A decomino in the magnetic field B = 2

· · ■ · ·
■ ■ ■ ■ ■
■ ■ ■ ■ ·

These unit squares have the origin at the picture's lower left corner. Bound the lowest eigenvalue λ₁ of the continuum (−i∇ − A)², with curl A = B and hard walls.

Bounds, including that on |A|, are rounded outwards (lower ones down, upper ones up). Percentages come from the printed bounds.

The flux is 2×10/2π = 3.18 quanta. Take A = B(−0.7y + 1, 0.3x − 0.6).

hull corner | A/B | squared
(0, 2) | (−0.4, −0.6) | 0.52
(0, 0) | (1, −0.6) | 1.36
(4, 0) | (1, 0.6) | 1.36
(5, 1) | (0.3, 0.9) | 0.9
(5, 2) | (−0.4, 0.9) | 0.97
(3, 3) | (−1.1, 0.3) | 1.3
(2, 3) | (−1.1, 0) | 1.21

So |A| ≤ 1.17B, and by the triangle inequality no √λₙ moves faster than 1.17 per unit of B. If the bound so carried for level n exceeds Ritz value n − 1, Lehmann–Goerisch restores tight lower bounds below n. Each step thus spends at least one level. At B = 0, where Lehmann–Goerisch starts the chain from Liu's bound on a higher level, 2.8622 ≤ λ₁ ≤ 2.8624. Each row carries one bound to the next field, checks it against the Ritz value below it, and encloses λ₁ there.

at the old B | new B | carried bound | Ritz | λ₁
λ₂₃ ≥ 40.28 | 0.24 | (√40.28 − 0.2808)² ≥ 36.79 | λ₂₂ ≤ 35.98 | 2.868 to 2.869
λ₂₁ ≥ 35.19 | 0.28 | (√35.19 − 0.0468)² ≥ 34.63 | λ₂₀ ≤ 34.11 | 2.870 to 2.872
λ₂₀ ≥ 33.82 | 0.36 | (√33.82 − 0.0936)² ≥ 32.74 | λ₁₉ ≤ 31.96 | 2.876 to 2.877
λ₁₉ ≥ 31.72 | 0.46 | (√31.72 − 0.117)² ≥ 30.41 | λ₁₈ ≤ 30.12 | 2.885 to 2.886
λ₁₈ ≥ 29.91 | 0.52 | (√29.91 − 0.0702)² ≥ 29.14 | λ₁₇ ≤ 28.81 | 2.891 to 2.893
λ₁₇ ≥ 28.55 | 0.62 | (√28.55 − 0.117)² ≥ 27.31 | λ₁₆ ≤ 27.05 | 2.904 to 2.905
λ₁₆ ≥ 26.78 | 0.72 | (√26.78 − 0.117)² ≥ 25.58 | λ₁₅ ≤ 25.43 | 2.919 to 2.920
λ₁₅ ≥ 25.21 | 0.78 | (√25.21 − 0.0702)² ≥ 24.50 | λ₁₄ ≤ 24.31 | 2.928 to 2.930
λ₁₄ ≥ 24.07 | 0.9 | (√24.07 − 0.1404)² ≥ 22.71 | λ₁₃ ≤ 22.43 | 2.951 to 2.952
λ₁₂ ≥ 22.06 | 1.04 | (√22.06 − 0.1638)² ≥ 20.54 | λ₁₁ ≤ 20.40 | 2.980 to 2.981
λ₁₁ ≥ 20.35 | 1.34 | (√20.35 − 0.351)² ≥ 17.30 | λ₁₀ ≤ 17.22 | 3.058 to 3.059
λ₁₀ ≥ 17.15 | 1.4 | (√17.15 − 0.0702)² ≥ 16.57 | λ₉ ≤ 16.48 | 3.075 to 3.077
λ₉ ≥ 16.41 | 1.54 | (√16.41 − 0.1638)² ≥ 15.10 | λ₈ ≤ 14.86 | 3.120 to 3.121
λ₈ ≥ 14.80 | 1.68 | (√14.80 − 0.1638)² ≥ 13.56 | λ₇ ≤ 13.40 | 3.168 to 3.169
λ₇ ≥ 13.34 | 1.76 | (√13.34 − 0.0936)² ≥ 12.66 | λ₆ ≤ 12.53 | 3.197 to 3.198
λ₆ ≥ 12.49 | 2 | (√12.49 − 0.2808)² ≥ 10.58 | λ₅ ≤ 10.49 | 3.29307 to 3.29339

After 16 steps with 1331 quintic functions (5.3 s), 3.29307 ≤ λ₁ ≤ 3.29339, a width of 0.074% of the magnetic shift, which is about 3.29339 − 2.8622 = 0.43119. Also 4.774 ≤ λ₂ ≤ 4.775 and 7.016 ≤ λ₃ ≤ 7.019. The Landau bound λ₁ ≥ B reaches 61% of λ₁, and the diamagnetic bound, which is the field-free 2.8622, reaches 87%. Uncertified, the field-free state has the position covariance C ≈ [0.516, 0.022; 0.022, 0.152], so its shift B² det C/tr C ≈ 0.467 in the best linear gauge is 1.08 times the true one.